Bounds on the spread of a π₁ hole in fumaronitrile

Fumaronitrile, C₄H₂N₂, is the planar all-trans zigzag CH(CN)–CH(CN), numbered 1 to 2 in that order, with C3–N4 on C1 and C5–N6 on C2. Its chain bonds lie in the yz plane at ±30° to +y, with the even atoms towards +z, and all its angles are 120° (180° at a triple bond), with the zigzag continued by the CN on C1 and the CN on C2. Its bonds, and their symmetric copies, are C1–C2 = 1.35, C1–C3 = 1.43, C3–N4 = 1.16 and C–H = 1.09 Å. Ĥ is the Coulomb Hamiltonian of 6 π electrons (34 more are frozen) in 6 orbitals: π₁² π₂² π₃² of Hartree–Fock (RHF) in cc-pVDZ, and the 3 virtual π combinations closest to the STO-3G space. Its rounded integrals define a finite-basis problem, not the continuum one. Energies are in eV, with totals counted from E(RHF) = −261.513 Eh. The Fock levels are π₁ −15.37 (20% each on C1 and C2), π₂ −14.05 (25% each on C3 and C5), π₃ −11.16 (27% each on C1 and C2), π₄ 2.84 (30% each on C1 and C2), π₅ 8.82 (27% each on C3 and C5) and π₆ 10.86 (20% each on C3 and C5). Percentages are uncertified weights of orbitals on atoms and, below, of vectors in excitations i → a of the RHF determinant (only the largest are listed).

ψ is the lowest of 92 ¹Ag states (in C₂h). An electron is suddenly removed from π₁. Bound the probability F(t) that the ion is left less than t above ψ, from k Lanczos steps on the normalized hole state. Their diagonal and off-diagonal elements a_k and b_k are fixed by its first 2k energy moments (ψ comes from an untimed, verified diagonalization). Bounds are rounded outwards. Widths are taken from the printed bounds; other table entries, intermediate steps and diagnostics use unrounded values.

The π₁ spin orbital has occupation 0.9748, and its hole spreads over 105 ²Au states with mean a₁ = 15.895, against Koopmans' 15.37. The variance, b₁² = 2.374², is 56% π₂ π₃ → π₄, 19% π₃² → π₅ and 8.0% π₁ π₂ → π₄. By Cantelli, F(12) ≤ 2.374²/(2.374² + 3.895²) ≈ 0.271 and F(24) ≥ 8.105²/(2.374² + 8.105²) ≈ 0.920.

With a₂ = 25.150 and b₂ = 7.319, the orthonormal polynomials at t = 18 are p₁ = 2.105/2.374 = 0.8867 and p₂ = (−7.150×0.8867 − 2.374)/7.319 = −1.1906. So a line at 18 can hold at most 1/(1 + 0.8867² + 1.1906²) ≈ 0.313. It does so when the Lanczos matrix is extended to 3×3 with the diagonal element 18 − 7.319×0.8867/(−1.1906) ≈ 23.5, which gives the rounded weights 0.6754 at 14.6, 0.3121 at 18 and 0.0124 at 31.9. By the Chebyshev–Markov–Stieltjes inequalities, its weight below t, without and with that line, encloses the true one: F(18) is in [0.675, 0.988]. No gap is needed.

The chain goes on with (a, b) = (31.8, 7.0), (40.5, 10.5), …, and 32 steps take 4 ms. The table bounds F(t), and its last row the most that any cell of a fine partition of the energy axis can hold:
t | k = 1 | k = 2 | k = 4 | k = 8 | k = 16 | k = 32
12 | [0, 0.271] | [0, 0.095] | [0, 0.005] | [0, 0.001] | [0, 0.001] | [0, 0.001]
14 | [0, 0.611] | [0, 0.412] | [0, 0.073] | [0, 0.002] | [0, 0.001] | [0, 0.001]
15 | [0, 0.876] | [0, 0.847] | [0, 0.839] | [0, 0.765] | [0, 0.022] | [0, 0.001]
16 | [0.001, 1] | [0.105, 0.979] | [0.666, 0.888] | [0.845, 0.854] | [0.851, 0.852] | [0.851, 0.852]
17 | [0.177, 1] | [0.464, 0.985] | [0.789, 0.899] | [0.849, 0.855] | [0.851, 0.852] | [0.851, 0.852]
18 | [0.440, 1] | [0.675, 0.988] | [0.821, 0.919] | [0.850, 0.859] | [0.851, 0.852] | [0.851, 0.852]
20 | [0.749, 1] | [0.836, 0.994] | [0.848, 0.987] | [0.850, 0.974] | [0.851, 0.901] | [0.851, 0.852]
24 | [0.920, 1] | [0.925, 1] | [0.972, 0.996] | [0.986, 0.993] | [0.988, 0.991] | [0.989, 0.990]
any one line | ≤ 1 | ≤ 0.97 | ≤ 0.87 | ≤ 0.86 | ≤ 0.86 | ≤ 0.86

Diagonalization (uncertified) finds the main lines 0.85 at 15.02 (80% π₁ hole), 0.087 at 20.07 (30% π₂ π₃ → π₄) and 0.050 at 20.31 (64% π₂ π₃ → π₄). By k = 32, at least 14% of the π₁ hole is provably outside its strongest line.

For each hole, the same bounds on F at a window's two ends bound the weight in it:
hole | occupation | a₁ | b₁ | k | heaviest Ritz line | window | weight in it
π₁ | 0.975 | 15.90 | 2.37 | 32 | 0.852 at 15.02 | 13 to 17 | [0.851, 0.852]
π₂ | 0.971 | 14.74 | 2.36 | 32 | 0.870 at 13.96 | 12 to 16 | [0.870, 0.871]
π₃ | 0.953 | 12.04 | 2.77 | 32 | 0.955 at 11.47 | 9 to 13 | [0.955, 0.956]